A quantum Hall bilayer at total filling 2/5 of bilayer graphene's N = 2 Landau level, with softened Coulomb repulsion

Spin-polarized electrons, half in each of two infinite planes, are confined to bilayer graphene's N = 2 Landau level, at total filling ν = 2/5, with no tunnelling. Lengths are in magnetic lengths ℓ, and energies in e²/ℓ. The Coulomb law is softened over a length 3. The pair potential is v(r) = 1/√(r² + 9), with transform v̂(k) = 2π exp(−3k)/k. The level's form factor is F = 1 − (1/2)x + (1/16)x², with x = k². Between the layers it is v_o = v(√(r² + d²)), for separations d = 0.3, 0.8 and 2. We bound ε, the least interaction energy per particle less the uniform mean field, in this projected model.

Bounds are rounded outwards: lower ones and their terms down, and upper ones (the trial states' energies) up. Gaps and percentages come from the printed numbers.

A particle has on average aₘ ≥ 0 partners of relative angular momentum m in its own layer, and bₘ ≥ 0 in the other. The guiding centres Rⱼ have three nonnegative structure factors s = ⟨|Σⱼσⱼ exp(ik·Rⱼ)|²⟩/N, averaged over angles. In s₊, σ = 1 and the mean density's peak is removed; in s₋, σ = ±1 by layer; and in sₓ, σ flips the layer. With [f] = ∫s f exp(−x/2) dx, x = k² and Laguerre's Lₘ(x),

aₘ = 2/5 − 2(−1)ᵐ + ([Lₘ]₊ + [Lₘ]₋)/2, bₘ = 2/5 + ([Lₘ]₊ − [Lₘ]₋)/2, [Lₘ]ₓ = (−1)ᵐ(2 − bₘ).

The last relation holds because swapping a pair's labels is, by the statistics, swapping its positions. Likewise aₘ = 0 for even m. With U_± = F²(v̂ ± v̂_o)/(8π), ε = ε₀ + ([U₊]₊ + [U₋]₋)/2, where ε₀ = −½∫(U₊ + U₋) exp(−x/2) dx = −0.13427, rounded down. Since s ≥ 0, any W ≤ U has [W] ≤ [U], and any Y ≥ 0 has [Y] ≥ 0. A certificate is a W whose moment the constraints bound from below. Interval arithmetic proves each inequality for all x > 0.

d = 0.3. No short certificate was found that gains much.

d = 0.8.
W₊ = 0.0008355L₀ + 0.0004438L₁ + 0.00021355L₂ + 0.00009425L₃ + 0.00003355L₄ + 0.00000855L₅ = 0.0016292 − 0.0013306x + 0.0007831x²/2 − 0.00031395x³/6 + 0.0000763x⁴/24 − 0.00000855x⁵/120 ≤ U₊
W₋ = 0.000521L₀ + 0.0003737L₁ + 0.00020545L₂ + 0.00009435L₃ + 0.00003355L₄ + 0.00000855L₅ = 0.0012366 − 0.0012446x + 0.0007753x²/2 − 0.00031405x³/6 + 0.0000763x⁴/24 − 0.00000855x⁵/120 ≤ U₋
Y = 0.0000002L₀ + 0.0000001L₂ − 0.0000001L₃ = 0.0000002 + 0.0000001x − 0.0000002x²/2 + 0.0000001x³/6 ≥ 0

x | 0.5 | 1.3 | 2.6 | 3.2 | 5.8 | 6.8 | 8.8 | 14.6
U₊ | 0.04791 | 0.00281 | 0.00003 | 2×10⁻⁶ | 0.00001 | 0.00002 | 0.00004 | 0.00006
W₊ | 0.00106 | 0.00045 | 0.00003 | −0.00002 | 4×10⁻⁶ | −5×10⁻⁶ | −0.00011 | 0.00001
U₋ | 0.00178 | 0.00017 | 3×10⁻⁶ | 2×10⁻⁷ | 7×10⁻⁷ | 2×10⁻⁶ | 0.00001 | 0.00001
W₋ | 0.00070 | 0.00017 | −0.00016 | −0.00018 | −0.00002 | 2×10⁻⁶ | −0.00006 | −0.00001
Y | 2×10⁻⁷ | 2×10⁻⁷ | 8×10⁻⁸ | 4×10⁻⁸ | 7×10⁻⁷ | 1×10⁻⁶ | 5×10⁻⁶ | 0.00003

So [W₊]₊ + [W₋]₋ − [Y]ₓ = 0.001638 − 0.0032584ν + 0.0003147b₀ + 0.0008175a₁ + 0.0000701b₁ + 0.0000082b₂ + 0.0001886a₃ + 0.0000171a₅, and ε ≥ −0.13427 + 0.00016 = −0.13411.

d = 2.
W₊ = 0.002532L₀ + 0.00149L₁ + 0.000776L₂ + 0.00038L₃ + 0.000149L₄ + 0.0000445L₅ = 0.0053715 − 0.0050005x + 0.003255x²/2 − 0.001421x³/6 + 0.0003715x⁴/24 − 0.0000445x⁵/120 ≤ U₊
W₋ = 0.002081L₀ + 0.001399L₁ + 0.000777L₂ + 0.00038L₃ + 0.000147L₄ + 0.0000445L₅ = 0.0048285 − 0.0049035x + 0.003244x²/2 − 0.001413x³/6 + 0.0003695x⁴/24 − 0.0000445x⁵/120 ≤ U₋
Y = 0.000002L₀ + 0.000001L₂ = 0.000003 − 0.000002x + 0.000001x²/2 ≥ 0

x | 0.5 | 1 | 1.4 | 1.9 | 2.7 | 4 | 5.6 | 6.1
U₊ | 0.04103 | 0.00609 | 0.00161 | 0.00032 | 0.00002 | 0 | 3×10⁻⁶ | 0.00001
W₊ | 0.00325 | 0.00178 | 0.00097 | 0.00031 | −0.00016 | −0.00016 | −4×10⁻⁶ | −0.00003
U₋ | 0.00865 | 0.00179 | 0.00055 | 0.00012 | 0.00001 | 0 | 2×10⁻⁶ | 4×10⁻⁶
W₋ | 0.00275 | 0.00133 | 0.00055 | −0.00006 | −0.00046 | −0.00034 | −0.00002 | 3×10⁻⁶
Y | 2×10⁻⁶ | 2×10⁻⁶ | 1×10⁻⁶ | 1×10⁻⁶ | 1×10⁻⁶ | 3×10⁻⁶ | 0.00001 | 0.00001

So [W₊]₊ + [W₋]₋ − [Y]ₓ = 0.005442 − 0.010743ν + 0.000453b₀ + 0.002889a₁ + 0.000091b₁ + 0.00076a₃ + 0.000002b₄ + 0.000089a₅, and ε ≥ −0.13427 + 0.00057 = −0.13370.

Upper bounds come from Hartree–Fock states. In a coherent one every electron is in the layers' even superposition, and in a staggered one each layer has its own shifted copy of the pattern.

State | d = 0.3 | d = 0.8 | d = 2
coherent uniform occupation | −0.0536 | −0.0530 | −0.0503
coherent stripes | −0.1243 (period 5.7) | −0.1232 (period 5.7) | −0.1174 (period 5.8)
coherent triangular Wigner crystal | −0.1282 | −0.1270 | −0.1209
coherent triangular crystal of 2-particle bubbles | −0.1282 | −0.1270 | −0.1209
coherent triangular crystal of 3-particle bubbles | −0.1265 | −0.1254 | −0.1196
coherent triangular crystal of 4-particle bubbles | −0.1229 | −0.1219 | −0.1166
staggered stripes | −0.1242 (period 11.2) | −0.1226 (period 10.5) | −0.1188 (period 7.7)
staggered triangular Wigner crystal | −0.1281 | −0.1281 | −0.1280
staggered square Wigner crystal | −0.1284 | −0.1283 | −0.1280
staggered square crystal of 2-particle bubbles | −0.1280 | −0.1274 | −0.1249

Optimized lower bounds follow, first from the pair constraints up to a given m, and last with one group of them left out.

Constraints | d = 0.3 | d = 0.8 | d = 2 | Time
s ≥ 0 alone | −0.1343 | −0.1343 | −0.1343 | –
m ≤ 1 | −0.1343 | −0.1343 | −0.1343 | 0.08 s
m ≤ 3 | −0.1343 | −0.1342 | −0.1340 | 0.1 s
m ≤ 5 | −0.1343 | −0.1341 | −0.1337 | 0.2 s
m ≤ 7 | −0.1343 | −0.1341 | −0.1337 | 0.2 s
m ≤ 11 | −0.1343 | −0.1341 | −0.1337 | 0.3 s
m ≤ 15 | −0.1343 | −0.1341 | −0.1337 | 0.4 s
m ≤ 19 | −0.1343 | −0.1341 | −0.1337 | 0.7 s
m ≤ 19 without the statistics' zeros | −0.1343 | −0.1341 | −0.1337 | –
m ≤ 18 without aₘ ≥ 0 | −0.1343 | −0.1343 | −0.1343 | –
m ≤ 19 without bₘ ≥ 0 | −0.1343 | −0.1342 | −0.1338 | –
m ≤ 19 without sₓ ≥ 0 | −0.1343 | −0.1341 | −0.1337 | –

With gaps relative to the best trial energy:
At d = 0.3, −0.1343 ≤ ε ≤ −0.1284 (4.6%).
At d = 0.8, −0.1341 ≤ ε ≤ −0.1283 (4.5%).
At d = 2, −0.1337 ≤ ε ≤ −0.1280 (4.5%).

The first amplitudes at the relaxations' optima are uncertified, and 0 means under 0.0005. They're left out for d = 0.3.

m | 0 | 1 | 2 | 3 | 4 | 5 | 6 | 7
pseudopotential Vₘ in a layer | 0.257 | 0.236 | 0.218 | 0.203 | 0.190 | 0.179 | 0.169 | 0.161
d = 0.8, Vₘ across | 0.251 | 0.231 | 0.214 | 0.200 | 0.187 | 0.177 | 0.168 | 0.160
d = 0.8, aₘ | 0 | 0 | 0 | 0 | 0 | 0 | 0 | 2.72
d = 0.8, bₘ | 0 | 0 | 0 | 2.14 | 1.87 | 0 | 0 | 0
d = 2, Vₘ across | 0.227 | 0.211 | 0.197 | 0.186 | 0.176 | 0.167 | 0.159 | 0.152
d = 2, aₘ | 0 | 0 | 0 | 0 | 0 | 0 | 0 | 1.35
d = 2, bₘ | 0 | 0 | 0.06 | 3.34 | 0 | 0 | 0 | 0